Which solvable potential comes closest to a power plus a logarithm?

In the continuum in three dimensions, H = −∇² + V(r) (ħ = 1, mass ½), with V(r) = r² + 15 ln r. With n radial nodes, bound the levels (n = 0, ℓ = 3), (n = 1, ℓ = 2), (n = 2, ℓ = 1) and (n = 0, ℓ = 6) by pointwise comparison with solvable potentials. Errors, in brackets, are relative to the kinetic energy.

Bounds are rounded outwards (lower ones down, upper ones up). Errors and the gap come from the printed numbers.

Let U be V plus the centrifugal term. If U − W ≥ c everywhere, min–max puts each level above c plus W's level, and U − W ≤ c puts it below. Each c is proved in interval arithmetic, for rounded parameters. Only some of the forms tried are listed. On each side the last is the best, leaving aside any that barely improves on a simpler one. Errors are measured from the middle of the node count's interval.

For n = 0, ℓ = 3, U = r² + 15 ln r + 12/r², and a validated node count gives 16.3469 < E < 16.3470, with a kinetic energy near 9.63.
- The Coulomb form, W = s(s − 1)/r² − b/r, has the level −b²/(2n + 2s)². With s = 4 and b = 24.4: W = 12/r² − 24.4/r and U − W ≥ 24.391, tightest at r ≈ 1.3. Adding −(24.4/8)² ≈ −9.303 gives E ≥ 15.08 (13%).
- The Pöschl–Teller form, W = α²s(s − 1)/sinh²(αr) − α²b(b + 1) sech²(αr), has the level −α²(b − s − 2n)² if b > s + 2n. With α = 0.46, s = 3.48 and b = 11.7: W = 1.82619264/sinh²(0.46r) − 31.441644 sech²(0.46r) and U − W ≥ 30.555, tightest at r ≈ 1.7. Adding −(0.46·8.22)² ≈ −14.2975 gives E ≥ 16.257 (0.93%).
- From below, the search found no gain from moving s away from 4 in the Coulomb form.
- The oscillator form, W = s(s − 1)/r² + b²r², has the level b(4n + 2s + 1). With s = 4 and b = 2.14: W = 12/r² + 4.5796r² and U − W ≤ −1.952, tightest at r ≈ 1.4. Adding 2.14·9 ≈ 19.260 gives E ≤ 17.31 (10%).
- The trigonometric Rosen–Morse form, W = s(s − 1)α²/sin²(αr) − bα cot(αr), has the level −b²/(2n + 2s)² + α²(n + s)² inside a wall at π/α. With α = 0.67, s = 4.78 and b = 24.6: W = 8.11090476/sin²(0.67r) − 16.482 cot(0.67r) and U − W ≤ 12.7717, tightest at r ≈ 0.97. Adding 3.2026² − (24.6/9.56)² ≈ 3.6352 gives E ≤ 16.407 (0.62%).
- From above, the search found no gain from moving s away from 4 in the oscillator form.
The gap is 1.6%. This is how far the two best curves lie from U:
r | 0.72 | 1 | 1.4 | 1.8 | 2.3
probability inside r | 2% | 14% | 52% | 85% | 98%
Pöschl–Teller, below | 0.362 | 0.024 | 0.044 | 0.004 | 0.431
trigonometric Rosen–Morse, above | 0.247 | 0.001 | 0.028 | 0.011 | 0.346

For n = 1, ℓ = 2, U = r² + 15 ln r + 6/r², and a validated node count gives 18.867 < E < 18.868, with a kinetic energy near 10.4.
- Coulomb, with s = 3 and b = 24.1: W = 6/r² − 24.1/r and U − W ≥ 24.16, tightest at r ≈ 1.3. Adding −(24.1/8)² ≈ −9.08 gives E ≥ 15.0 (37%).
- Pöschl–Teller, with α = 0.48, s = 2.52 and b = 11.7: W = 0.88252416/sinh²(0.48r) − 34.235136 sech²(0.48r) and U − W ≥ 30.457, tightest at r ≈ 0.67 and 2.0. Adding −(0.48·7.18)² ≈ −11.878 gives E ≥ 18.57 (2.9%).
- Oscillator, with s = 3 and b = 1.9: W = 6/r² + 3.61r² and U − W ≤ 0.42, tightest at r ≈ 1.7. Adding 1.9·11 ≈ 20.90 gives E ≤ 21.4 (24%).
- Trigonometric Rosen–Morse, with α = 0.7, s = 3.78 and b = 22.2: W = 5.149116/sin²(0.7r) − 15.54 cot(0.7r) and U − W ≤ 13.277, tightest at r ≈ 0.68 and 2.0. Adding 3.346² − (22.2/9.56)² ≈ 5.8032 gives E ≤ 19.09 (2.1%).

For n = 2, ℓ = 1, U = r² + 15 ln r + 2/r², and a validated node count gives 21.422 < E < 21.423, with a kinetic energy near 11.2.
- Coulomb, with s = 2 and b = 24.2: W = 2/r² − 24.2/r and U − W ≥ 24.23, tightest at r ≈ 1.3. Adding −(24.2/8)² ≈ −9.15 gives E ≥ 15.0 (57%).
- Pöschl–Teller, with α = 0.52, s = 1.59 and b = 11.4: W = 0.25366224/sinh²(0.52r) − 38.223744 sech²(0.52r) and U − W ≥ 29.724, tightest at r ≈ 0.42 and 2.2. Adding −(0.52·5.81)² ≈ −9.128 gives E ≥ 20.59 (7.4%).
- Oscillator, with s = 2 and b = 1.73: W = 2/r² + 2.9929r² and U − W ≤ 2.44, tightest at r ≈ 1.9. Adding 1.73·13 ≈ 22.49 gives E ≤ 25.0 (32%).
- Trigonometric Rosen–Morse, with α = 0.75, s = 2.74 and b = 18.5: W = 2.681775/sin²(0.75r) − 13.875 cot(0.75r) and U − W ≤ 13.281, tightest at r ≈ 2.2. Adding 3.555² − (18.5/9.48)² ≈ 8.830 gives E ≤ 22.12 (6.2%).

For n = 0, ℓ = 6, U = r² + 15 ln r + 42/r², and a validated node count gives 27.7175 < E < 27.7176, with a kinetic energy near 12.1.
- Pseudoharmonic, with s = 4.25 and b = 1: W = 13.8125/r² + r² and U − W ≥ 17.429, tightest at r ≈ 1.9. Adding 1·9.5 ≈ 9.500 gives E ≥ 26.92 (6.6%).
- Pöschl–Teller, with α = 0.24, s = 6.26 and b = 30: W = 1.89662976/sinh²(0.24r) − 53.568 sech²(0.24r) and U − W ≥ 60.1524, tightest at r ≈ 1.6 and 2.5. Adding −(0.24·23.74)² ≈ −32.4626 gives E ≥ 27.689 (0.24%).
- Oscillator, with s = 7 and b = 1.61: W = 42/r² + 2.5921r² and U − W ≤ 4.124, tightest at r ≈ 2.2. Adding 1.61·15 ≈ 24.150 gives E ≤ 28.28 (4.6%).
- Trigonometric Rosen–Morse, with α = 0.48, s = 8.34 and b = 44.1: W = 14.10407424/sin²(0.48r) − 21.168 cot(0.48r) and U − W ≤ 18.711, tightest at r ≈ 1.7 and 2.5. Adding 4.0032² − (44.1/16.68)² ≈ 9.0355 gives E ≤ 27.747 (0.24%).

By these comparisons, the step from (n = 0, ℓ = 3) up to (n = 1, ℓ = 2) is between 2.16 and 2.84, which proves their order.